Bounds on the pair-binding energy of an 11-site piece of the triangular lattice in the attractive Hubbard model

The sites, with one orbital each, lie on a triangular grid:

   1   2   3
 4   5   6   7   8
               9  10  11

The 17 nearest-neighbour bonds are 1–2–3, 4–5–…–11, 1–4, 1–5, 2–5, 2–6, 3–6, 3–7, 7–9 and 8–10. The Hamiltonian is H = −t Σ hᵢⱼ + U Σ nᵢ↑nᵢ↓, where hᵢⱼ = Σσ (c†ᵢσ cⱼσ + h.c.) hops along a bond. Here t = 1 and U = −3, so energies are in units of t.

E(N) is the lowest energy of this finite lattice model with N electrons and any spin. We bound Δ = E(12) + E(10) − 2E(11).

Bounds are rounded outwards (lower ones down, upper ones up). Differences and percentages come from the printed numbers.

The one-electron levels are −3.4481, −2.6324, −1.5590, −0.5694, 0.2613, 0.4842, 1 (twice), 1.5472, 1.7825 and 2.1336, so 11 free electrons leave an open shell, with one in the orbital at 0.4842. Site by site, the frontier orbital is (0.42, 0.12, 0.51, 0.18, −0.51, −0.48, 0.11, −0.04, −0.04, −0.05, 0.10) at 0.4842.

energy | N = 10 | N = 11 | N = 12 | second difference
free electrons | −15.8952 | −15.4110 | −14.9268 | 0.0000
least interaction energy | −15 | −15 | −18 | −3
best determinant found (upper bounds) | −23.771 | −24.357 | −25.777 | −0.834
Lanczos vector (upper bounds) | −24.810 | −25.302 | −26.896 | −1.102

The Lanczos vectors have spins 0, 1/2 and 0. To prove Δ < 0, a lower bound on E(11) must exceed the mean of its neighbours' upper bounds, −25.853. For each N we minimize ⟨H⟩ over moments for which ⟨A†B⟩ is a positive semidefinite matrix and ⟨A†(Σnᵢ − N)⟩ = 0, averaging over the symmetry (8↔9), and verify the dual solution in interval arithmetic. For N = 11 every multiplet has a member with total Sᶻ = ½, so that is fixed too. Rung 0 draws A and B from 1, cᵢσ, nᵢ, nᵢ↑nᵢ↓, cᵢ↑cᵢ↓ and the spins Sᵢ, and each later rung adds a family, all together with adjoints, spin-rotated images and i ↔ j.

rung | added | most moments | seconds | E(10) ≥ | E(11) ≥ | E(12) ≥ | Δ ≥ | Δ ≤
0 | – | 625 | 0.5 | −30.896 | −30.411 | −32.927 | −13.219 | 9.116
1 | nᵢ↓cᵢ↑ on the 11 sites | 899 | 0.7 | −25.757 | −26.555 | −27.991 | −3.144 | 1.404
2 | c†ⱼ↓cᵢ↑cᵢ↓ on the 17 bonds | 2529 | 11 | −25.599 | −26.308 | −27.761 | −2.756 | 0.910

No rung decides the sign of Δ, which the trial states put at −1.102. The last brackets on the three energies are 0.789, 1.006 and 0.865 wide, which makes that on Δ 3.666 wide, or 333% of the trial states' |Δ|.

Rung 2 gives these bounds when it is told less about the sector. With only the mean number fixed, it admits an equal mixture of 10 and 12 electrons, so no list of operators could prove Δ < 0.

rung 2 with | E(10) ≥ | E(11) ≥ | E(12) ≥ | Δ ≥ | Δ ≤
no condition on Sᶻ | −25.599 | −26.745 | −27.761 | −2.756 | 1.784
only ⟨Σnᵢ⟩ = N | −25.599 | −26.746 | −27.762 | −2.757 | 1.786

These are some of the last rung's uncertified moments, with the symmetry-averaged trial states' in brackets.

moment | N = 10 | N = 11 | N = 12
⟨n₁⟩ | 0.787 (0.651) | 0.918 (0.860) | 1.021 (1.029)
⟨n₂⟩ | 0.906 (1.093) | 0.979 (1.161) | 1.052 (1.127)
⟨n₃⟩ | 0.846 (0.725) | 0.991 (0.875) | 1.121 (1.268)
⟨n₄⟩ | 1.083 (1.391) | 1.215 (1.446) | 1.412 (1.518)
⟨n₅⟩ | 0.738 (0.606) | 0.847 (0.828) | 0.921 (0.990)
⟨n₆⟩ | 0.781 (0.664) | 0.889 (0.953) | 0.973 (1.121)
⟨n₇⟩ | 0.968 (0.993) | 1.020 (0.993) | 1.082 (0.996)
Σ⟨nᵢ↑nᵢ↓⟩ | 3.714 (3.466) | 4.095 (3.748) | 4.832 (4.569)

Around other electron numbers, rung 2 gives:

N | E(N) ≥ | E(N) ≤ | Δ ≥ | trial Δ | Δ ≤
7 | −20.531 | −20.050 | – | – | –
8 | −22.757 | −22.277 | 0.261 | 1.395 | 2.355
9 | −23.762 | −23.109 | −2.138 | −0.869 | 0.437
10 | −25.599 | −24.810 | −0.450 | 1.209 | 2.787
11 | −26.308 | −25.302 | −2.756 | −1.102 | 0.910
12 | −27.761 | −26.896 | −0.818 | 1.176 | 2.906
13 | −28.302 | −27.314 | −2.624 | −0.976 | 1.000
14 | −29.491 | −28.708 | −0.762 | 1.184 | 2.750
15 | −29.876 | −28.918 | – | – | –